A spin-6 Bose gas with collision energies 3, 4, 9, 5, 0, 8, 5: bounds for all particle numbers

N bosons of spin f = 6 share one spatial mode, so each has 13 states. With n_F the number of pairs of total spin F = 0, 2, 4, 6, 8, 10, 12,
H = 3 n₀ + 4 n₂ + 9 n₄ + 5 n₆ + 8 n₁₀ + 5 n₁₂.
Bound the ground-state energy E_N for every N, and the energy per pair e = lim 2E_N/N².

Bounds are rounded outwards (lower ones down, upper ones up), and the certificate's constant and x_F terms down. Gaps and percentages come from the printed numbers, and pair fractions are rounded to sum to 1.

The energy per pair is linear in the fractions x_F of pairs with each F, and any condensate bounds it from above. In one Zeeman state the x_F are squared Clebsch–Gordan coefficients, and the energies are about 5 for |6⟩, 6.435 for |5⟩, 4.063 for |4⟩, 4.697 for |3⟩, 5.611 for |2⟩, 5.154 for |1⟩ and 5.012 for |0⟩. The lowest has x = (0, 0, 0, 0, 45/133, 110/437, 66/161). Among all superpositions of two Zeeman states, the following have the two lowest interior minima. The state √p |6⟩ + √(1 − p) |−1⟩ has at most 5 p² + 5.1537 (1 − p)² + 5.2791 p(1 − p), which is at most 3.857 at p = 0.516. The state √p |5⟩ + √(1 − p) |−4⟩ has at most (148/23) p² + 4.0635 (1 − p)² + 6.5951 p(1 − p), which is at most 3.914 at p = 0.196. Varying all 13 amplitudes gives e ≤ 3.857, with x ≈ (0, 0.0344, 0.0270, 0.1468, 0.3203, 0.1282, 0.3433).

For k = 1, …, 12, the rank-k multipole's square, N + 2 Σ R_k(F) n_F with the 6j symbol R_k(F) = 13{6 6 F; 6 6 k}, isn't negative. So G_k = Σ R_k(F) x_F ≥ −1/(N − 1), which tends to 0. Minimizing over the x_F under such conditions bounds e from below. Start from e ≥ 0 at x₈ = 1, and each time impose the violated one that gains most. Only the closest runners-up are named, and bounds come from the unrounded minima.
1. G₅ = (−5236 x₀ − 578 x₂ + 2320 x₄ − 903 x₆ − 930 x₈ + 1749 x₁₀ + 484 x₁₂)/5236 is −0.178 there. Imposing G₅ ≥ 0 gives e ≥ 2.575, at x₄ = 93/325 and x₈ = 232/325. In its place, G₂ (which was −0.48) would give 0.973, G₆ (which was −0.33) would give 0.746 and G₁ (which was −0.14) would give 0.714.
2. G₆ = (14212 x₀ − 1938 x₂ − 3800 x₄ + 5253 x₆ − 4710 x₈ + 5797 x₁₀ + 484 x₁₂)/14212 is −0.313 there. Imposing G₆ ≥ 0 gives e ≥ 3.247, at x₀ ≈ 0.030, x₈ ≈ 0.575 and x₁₀ ≈ 0.395. In its place, G₂ (which was −0.24) would give 2.924 and G₁ (which was −0.32) would give 2.768.
3. G₂ = (770 x₀ + 609 x₂ + 280 x₄ − 105 x₆ − 370 x₈ − 275 x₁₀ + 484 x₁₂)/770 is −0.39 there. Imposing G₂ ≥ 0 gives e ≥ 3.589, at x₀ ≈ 0.0333, x₈ ≈ 0.3934, x₁₀ ≈ 0.2075 and x₁₂ ≈ 0.3658. In its place, G₃ (which was −0.091) would give 3.305.
4. G₁₁ = (−208012 x₀ + 100947 x₄ + 42504 x₆ + 5566 x₈ + 208 x₁₀ + x₁₂)/208012 is −0.023 there. Imposing G₁₁ ≥ 0 gives e ≥ 3.620, at x₀ ≈ 0.020, x₆ ≈ 0.048, x₈ ≈ 0.378, x₁₀ ≈ 0.183 and x₁₂ ≈ 0.371.
All 12 now hold. As Σ x_F = 1,
3 x₀ + 4 x₂ + 9 x₄ + 5 x₆ + 8 x₁₀ + 5 x₁₂ ≥ 3.6205 + 6.409 G₅ + 6.282 G₆ + 0.9114 G₂ + 1.405 G₁₁ + 1.2227 x₂ + 3.2061 x₄,
so for every N, 3.6205 N(N − 1) − 15.0074 N ≤ 2E_N ≤ 3.857 N(N − 1). This certificate is rounded.

Unrounded, the best condensate has, for k ≤ 8, G₁ ≈ 0.16, G₂ ≈ 0.033, G₃ ≈ 0.19, G₄ ≈ 0.14, G₅ ≈ 0.00053, G₆ ≈ 0.00019, G₇ ≈ 0.062, G₈ ≈ 0.081. With its energy rounded up to 3.857, the excess of 0.2365 over 3.6205 comes from the certificate's terms (multiplier times value in the unrounded state), led by 3.2061·0.0270 for x₄ (37%), 1.405·0.0518 for G₁₁ (31%), 1.2227·0.0344 for x₂ (18%) and 0.9114·0.0331 for G₂ (13%).

Any q of the bosons have at least the q-particle ground energy, so that energy per pair also bounds e. It can be taken for the plain H, or after subtracting the best multiples of the G_k.
q | levels | e ≥, plain | e ≥, with G_k | gap | time
2 | 7 | 0.000 | 3.620 | 19% | 1 ms
3 | 25 | 1.826 | 3.620 | 19% | 0.1 s
4 | 86 | 1.826 | 3.620 | 19% | 0.4 s
6 | 676 | 2.869 | 3.623 | 19% | 2 s
Gaps are shares of 66/13 − 3.857, the gain over the mean pair energy. So 3.623 ≤ e ≤ 3.857, with the lower bound from the row q = 6, whose own certificate isn't printed. With the energy capped at that upper bound, the linear program proves that the optimal condensate has x₀ ≤ 0.051 and a spin per boson, √(42 G₁), of 0.14 to 4.40.

At finite N, the bounds on E_N are:
N | ≥ (same certificate) | ≥ (linear program at this N) | ≤ (diagonalization) | ≤ (condensate)
4 | −8.3 | 1.7 | 11.0 | 23.2
5 | −1.4 | 5.8 | 26.7 | 38.6
6 | 9.2 | 13.7 | 43.1 | 57.9
8 | 41.3 | 45.4 | 86.4 | 108.0
9 | 62.8 | 67.2 | 117.9 | 138.9